Stretching zero-point energy of singlet HCCl

Consider the 2 bonds of singlet HCCl, leaving out all other motion: 1 is C–Cl (1.697 Å, a = 1.78 Å⁻¹); 2 is C–H (1.108 Å, a = 2.01 Å⁻¹). With Δrᵢ a bond's extension and aᵢ its Morse parameter, let xᵢ = aᵢΔrᵢ ∈ ℝ, pᵢ = −i∂/∂xᵢ and yᵢ = 1 − exp(−xᵢ). Wilson's kinetic matrix and B3LYP/def2-TZVPP force constants, rounded and without couplings under 0.4%, give symmetric matrices g and f. In cm⁻¹, H = p·gp + y·fy, with

p·gp = 5.98p₁² + 73.3p₂² − 2.1p₁p₂,
y·fy = 29400y₁² + 29100y₂² − 400y₁y₂.

Bound its lowest eigenvalue E. All claims are about this model, not about experiment.

Bounds, including any figure marked "at least" or "at most", are rounded outwards (lower ones down, upper ones up); within lower bounds, ε and d·η/2 are rounded up, and the bonds' energies down, while the full N is shrunk slightly. The percentages below come from the printed numbers.

Uncoupled, each bond would be a Morse oscillator with energy √(gᵢᵢfᵢᵢ) − gᵢᵢ/4, in all 417.8044 + 1442.1646 = 1859.9690. Since |2gᵢⱼpᵢpⱼ| ≤ ε(gᵢᵢpᵢ² + gⱼⱼpⱼ²) for ε = |gᵢⱼ|/√(gᵢᵢgⱼⱼ), and likewise for f, paying for the cross terms leaves the shares (0.949, 0.949) of the gᵢᵢ and (0.993, 0.993) of the fᵢᵢ. So E ≥ 405.61 + 1400.38 = 1805.99, and with one quantum in bond 1 the next level is at least 2608.71.

Completing a square with any vector field F(x) gives p·gp ≥ div F − F·g⁻¹F. Take F = N(y − η) for a matrix N with diagonal d, so that div F = Σdᵢ(1 − yᵢ), and put η = f⁻¹d/2. What remains is a quadratic form, and

E ≥ tr N − d·η/2 whenever f − Nᵀg⁻¹N ⪰ 0.

For N = diag(396.9, 1437.8) that matrix has the pivots 2990, 1.43, and E ≥ 1834.7 − 19.17. The choice N = √(gf) makes the matrix vanish. Its trace is half the sum of the harmonic frequencies 837.3, 2921.6, which before their rounding is at least 1879.4831. It has d = (419.06, 1460.42) and η = (0.00730, 0.0251), whose unrounded values give d·η/2 ≤ 19.8891. A rounded version that passes the test exactly is N = [419.06, −16.89; −24.22, 1460.41], which gives 1859.581.

From above, take the product of exp(−bᵢ(1 − mᵢ)xᵢ + bᵢyᵢ), with b = (70.12, 19.92) and means ⟨y⟩ = m = (0.0073, 0.0251). Its energy is 919.872 (kinetic) + 920.198 (variances) + 19.827 (m·fm). Ritz's method multiplies it by polynomials in y. Each distance below is to the best opposite bound, 1859.595238 or 1859.595242, relative to the anharmonic correction 19.8891.

method | bound | distance | time
N diagonal | ≥ 1815.53 | 222% | 20 ms
N full (4 entries) | ≥ 1859.5940 | 0.0062% | 2 ms
degree 0 (1 function) | ≤ 1859.90 | 1.5% | 10 ms
degree 2 (6 functions) | ≤ 1859.6006 | 0.027% | 10 ms
degree 4 (15 functions) | ≤ 1859.595255 | 8.5×10⁻⁵% | 10 ms
degree 6 (28 functions) | ≤ 1859.595242 | 2.0×10⁻⁵% | 10 ms

Temple's inequality, with the variance 0.001995 at degree 6 and the next level's bound 2608.71, gives E ≥ 1859.595238. That beats the full N. So 1859.595238 ≤ E ≤ 1859.595242 for singlet HCCl, and the uncoupled value is too high by at least 0.37.

Relative to the diagonal, bonds 1 and 2 are coupled by −0.050 in g and −0.007 in f, and their y's have correlation −0.018 in the Ritz state. Ignoring it costs at most 45 from below (N diagonal) and at most 0.31 from above (a product).

For other masses, recalculate the full N, and the Ritz value at degree 6 with b and m adapted to the new g. A deuteron on bond 2 makes g₂₂ = 39.54 and 1479.9689 ≤ E ≤ 1479.9710.

Gaps and ratios use the printed bounds unless stated. Intermediate decimals and uncertified values are each rounded from full precision. The final lower bound is from Temple's inequality. The rounded N that is printed proves less.